A particle in a wavy disc with the harmonics 3 and 6

A hard wall follows (0.8ρ cos t, ρ sin t), with ρ = 1 + 0.15 cos 3t + 0.02 cos 6t. Bound the lowest eigenvalue λ of the continuum −∇² inside.

Bounds, including those on the sums u and v, are rounded outwards (lower ones down, upper ones up). Percentages come from the printed bounds.

The area is 0.80916π, so Faber–Krahn gives λ ≥ 7.147. In polar coordinates, these two sums solve −∇²ψ = k²ψ exactly, for k = 2.78 and 2.81:

u = J₀(2.78r) + 0.11 J₁(2.78r) cos θ − 0.28 J₂(2.78r) cos 2θ + 0.82 J₃(2.78r) cos 3θ + 0.05 J₄(2.78r) cos 4θ + 0.06 J₅(2.78r) cos 5θ − 2.6 J₆(2.78r) cos 6θ
v = J₀(2.81r) + 0.11 J₁(2.81r) cos θ − 0.29 J₂(2.81r) cos 2θ + 0.81 J₃(2.81r) cos 3θ + 0.06 J₄(2.81r) cos 4θ + 0.24 J₅(2.81r) cos 5θ − 2.5 J₆(2.81r) cos 6θ

Along the part of the wall that symmetry doesn't repeat, with each term rounded to four decimals and left out if that gives zero:

t | r, θ | u on the wall | v on the wall
0° | 0.936, 0.0° | −0.0978 + 0.0517 − 0.1286 + 0.1933 + 0.0042 + 0.0014 − 0.0137 = 0.0105 | −0.1109 + 0.0509 − 0.1341 + 0.1952 + 0.0052 + 0.0059 − 0.0140 = −0.0018
15° | 0.901, 18.5° | −0.0513 + 0.0517 − 0.0999 + 0.1010 + 0.0010 − 0.0001 + 0.0040 = 0.0064 | −0.0646 + 0.0510 − 0.1043 + 0.1020 + 0.0013 − 0.0002 + 0.0041 = −0.0107
30° | 0.837, 35.8° | 0.0406 + 0.0477 − 0.0369 − 0.0455 − 0.0023 − 0.0008 + 0.0061 = 0.0089 | 0.0273 + 0.0473 − 0.0387 − 0.0460 − 0.0029 − 0.0036 + 0.0062 = −0.0104
45° | 0.809, 51.3° | 0.0825 + 0.0377 + 0.0249 − 0.1262 − 0.0023 − 0.0002 − 0.0038 = 0.0126 | 0.0693 + 0.0374 + 0.0261 − 0.1278 − 0.0029 − 0.0007 − 0.0038 = −0.0024
60° | 0.830, 65.2° | 0.0517 + 0.0248 + 0.0754 − 0.1431 − 0.0004 + 0.0007 − 0.0060 = 0.0031 | 0.0383 + 0.0246 + 0.0789 − 0.1449 − 0.0006 + 0.0028 − 0.0061 = −0.0070
75° | 0.883, 77.9° | −0.0258 + 0.0117 + 0.1123 − 0.1011 + 0.0023 + 0.0009 + 0.0030 = 0.0033 | −0.0391 + 0.0116 + 0.1173 − 0.1022 + 0.0029 + 0.0039 + 0.0030 = −0.0026
90° | 0.980, 90.0° | −0.1531 + 0.1321 + 0.0049 + 0.0176 = 0.0015 | −0.1658 + 0.1375 + 0.0061 + 0.0180 = −0.0042
105° | 1.093, 102.1° | −0.2725 − 0.0075 + 0.1242 + 0.1532 + 0.0046 − 0.0024 + 0.0095 = 0.0091 | −0.2830 − 0.0072 + 0.1287 + 0.1541 + 0.0056 − 0.0099 + 0.0096 = −0.0021
120° | 1.116, 114.8° | −0.2929 − 0.0138 + 0.0883 + 0.2582 − 0.0012 − 0.0025 − 0.0303 = 0.0058 | −0.3027 − 0.0132 + 0.0913 + 0.2594 − 0.0014 − 0.0103 − 0.0308 = −0.0077
135° | 1.002, 128.7° | −0.1786 − 0.0285 + 0.0293 + 0.1989 − 0.0047 + 0.0004 − 0.0122 = 0.0046 | −0.1909 − 0.0278 + 0.0305 + 0.2005 − 0.0059 + 0.0018 − 0.0125 = −0.0043
150° | 0.837, 144.2° | 0.0406 − 0.0477 − 0.0369 + 0.0455 − 0.0023 + 0.0008 + 0.0061 = 0.0061 | 0.0273 − 0.0473 − 0.0387 + 0.0460 − 0.0029 + 0.0036 + 0.0062 = −0.0058
165° | 0.728, 161.5° | 0.2094 − 0.0600 − 0.0801 − 0.0617 + 0.0005 + 0.0012 = 0.0093 | 0.1968 − 0.0598 − 0.0841 − 0.0626 + 0.0006 + 0.0001 + 0.0012 = −0.0078
180° | 0.696, 180.0° | 0.2616 − 0.0638 − 0.0946 − 0.0974 + 0.0015 − 0.0004 − 0.0026 = 0.0043 | 0.2495 − 0.0637 − 0.0994 − 0.0988 + 0.0019 − 0.0015 − 0.0026 = −0.0146

A fine grid with a bound on the second derivative proves u ≥ 0.0014 and v ≤ −0.0017 on the whole wall. As v(0) = 1, a nodal domain of v lies inside, so λ ≤ 2.81² = 7.8961. If u were negative somewhere inside, that nodal domain would have the level 2.78², and so by Faber–Krahn an area of at least 0.7483π. For r ≤ 0.3, |Jₘ(x)| ≤ (x/2)ᵐ/m! gives u ≥ J₀(0.834) − 0.081 > 0. The remaining area 0.71916π is too small. So u is positive, and by Barta λ ≥ 2.78² = 7.7284. Linear programs for the coefficients, which must leave a margin for the gaps in the grid, give:

highest order | lower | upper | gap/upper | time
0 | 4.5 | 12.0 | 63% | 0.2 s
1 | 4.96 | 9.84 | 50% | 0.4 s
2 | 5.54 | 9.67 | 43% | 0.4 s
4 | 7.67 | 7.98 | 3.9% | 0.5 s
7 | 7.783 | 7.842 | 0.75% | 0.6 s
11 | 7.786 | 7.839 | 0.68% | 1.0 s
17 | 7.806 | 7.820 | 0.18% | 1.5 s

The best lower bound, 7.806, beats Faber–Krahn by 9.2%.